Exact dimer ground states of a spin-(½, ½, 1, 1) chain with two dimers per cell

Each cell n ∈ ℤ has spins aₙ, bₙ, cₙ and dₙ of lengths ½, ½, 1 and 1 (ħ = 1), in that order. With Tₙ = aₙ + bₙ and Uₙ = cₙ + dₙ,

H = D + λV, D = Σₙ [0.5 Tₙ² + 0.5 Uₙ²], V = Σₙ [cₙ·Tₙ + bₙ·Uₙ − aₙ₊₁·Uₙ].

Singlets on these dimers have energy 0. Bracket the range −λ₋ ≤ λ ≤ λ₊ in which no state is lower.

Bounds are rounded outwards (lower ones down, upper ones up), but values after ≈ are rounded to the nearest. Percentages come from the printed bounds.

If C is a spin, or a sum of spins, outside a dimer of total spin T, and has length at most ℓ, then −r T²/2 ≤ C·T ≤ ℓ T²/2, with r = 1 for ℓ = ½ and ℓ + 1 otherwise, the triplet being the worst case. H ≥ 0 as long as each dimer's term in D pays for its terms in λV.

For λ > 0, the terms of V, grouped by dimer, obey cₙ·Tₙ ≥ −2 Tₙ²/2 and bₙ·Uₙ − aₙ₊₁·Uₙ ≥ −(1 + 1/2) Uₙ²/2, so λ₊ ≥ 1/2. H is also the sum of the translates of

0.5 T₁² + 0.5 U₁² + λ[c₁·T₁ + b₁·U₁ − a₂·U₁],

which on a₁…a₂ first turns negative at |λ| = 0.7600 for total spin ½, 0.6784 for 3/2 and 1.2218 for 5/2 (and no sooner for any other), so λ₊ ≥ 0.678.

Any state with ⟨λV⟩ < 0 wins once |λ| > ⟨D⟩/|⟨V⟩|. Trial states that gained little or nothing are left out. As a product state that repeats every cell, couple b₁ + d₁ (spin 3/2) with c₁ to total spin ½, pointing up, so that ⟨b₁·c₁⟩ = −5/6, ⟨c₁·d₁⟩ = −5/3, ⟨bᶻ₁⟩ = 5/18, ⟨dᶻ₁⟩ = 5/9 and ⟨cᶻ₁⟩ = −1/3; point a₁ up. Per cell this has ⟨D⟩ = 11/9 and ⟨V⟩ = −13/9, so λ₊ ≤ 11/13 ≈ 0.8462. The best state of a finite run, with singlets elsewhere, gives λ₊ ≤ 0.7693 on a₁…d₁ (total spin 1), 0.7264 on a₁…b₂ (1), 0.7118 on a₁…d₂ (1) and 0.7040 on a₁…b₃ (2). Matrix-product states of bond dimension χ give λ₊ ≤ 1.6973/2.4614 ≤ 0.6896 (χ = 4) and 1.5709/2.3005 ≤ 0.6829 (χ = 8). Sharing each term among its copies in a cluster, equally or optimally, gives these lower bounds on λ₊:

best cluster tried of each length | equal shares | optimized | short of 0.6829 by | time
a₁…a₂ | 0.6783 | 0.6783 | 0.67% | 0.04 s
d₁…a₃ | 0.6783 | 0.6783 | 0.67% | 0.03 s
c₁…a₃ | 0.523 | 0.6783 | 0.67% | 0.08 s
a₁…d₂ | 0.635 | 0.6791 | 0.56% | 0.2 s
a₁…a₃ | 0.6783 | 0.6808 | 0.31% | 0.8 s
d₁…a₄ | 0.6783 | 0.6808 | 0.31% | 8 s

So 0.6808 ≤ λ₊ ≤ 0.6829. The lower bound comes from the row a₁…a₃, and the upper from the state with χ = 8, by separate certificates that are not printed.

For λ < 0, the terms of −V, grouped by dimer, obey −cₙ·Tₙ ≥ −Tₙ²/2 and aₙ₊₁·Uₙ − bₙ·Uₙ ≥ −(1 + 1/2) Uₙ²/2, so λ₋ ≥ 2/3. H is also the sum of the translates of

0.5 T₂² + 0.15 U₁² + 0.35 U₂² + λ[c₂·T₂ + b₂·U₂ − 0.55 a₂·U₁ − 0.45 a₃·U₂],

which on c₁…a₃ first turns negative at |λ| = 0.8744 for total spin ½, 0.8755 for 3/2, 1.0520 for 5/2 and 1.2460 for 7/2 (and no sooner for any other), so λ₋ ≥ 0.874.

As a product state that repeats every two cells, couple c₁ + d₁ (spin 2) with a₂ to total spin 3/2, pointing down, so that, for example, ⟨c₁·a₂⟩ = −3/4, ⟨cᶻ₁⟩ = −9/10 and ⟨aᶻ₂⟩ = 3/10; couple d₂ with a₃ to total spin ½, pointing up, so that ⟨d₂·a₃⟩ = −1, ⟨dᶻ₂⟩ = 2/3 and ⟨aᶻ₃⟩ = −1/6; point b₂, c₂ up and b₁ down. Per cell this has ⟨D⟩ = 37/10 and ⟨V⟩ = 29/10, so λ₋ ≤ 37/29 ≈ 1.2759. Finite runs give λ₋ ≤ 1.0662 on a₁…b₂ (total spin 1), 0.9809 on a₁…d₂ (1) and 0.9603 on a₁…b₃ (1). Matrix-product states give λ₋ ≤ 1.8332/1.9426 ≤ 0.9437 (χ = 4), 1.5840/1.7279 ≤ 0.9168 (χ = 8) and 1.4805/1.6203 ≤ 0.9138 (χ = 16). The shares printed above for c₁…a₃ are rounded, so its optimized bound below is higher. Clusters give these lower bounds on λ₋:

best cluster tried of each length | equal shares | optimized | short of 0.9138 by | time
a₁…a₂ | 0.785 | 0.785 | 14% | 0.02 s
c₁…d₂ | 0.810 | 0.854 | 6.5% | 0.05 s
c₁…a₃ | 0.667 | 0.875 | 4.2% | 0.1 s
b₁…a₃ | 0.817 | 0.8779 | 3.9% | 0.2 s
a₁…a₃ | 0.785 | 0.882 | 3.5% | 0.8 s
a₁…b₃ | 0.800 | 0.884 | 3.3% | 4 s

So 0.884 ≤ λ₋ ≤ 0.9138. The lower bound comes from the row a₁…b₃, and the upper from the state with χ = 16, by separate certificates that are not printed.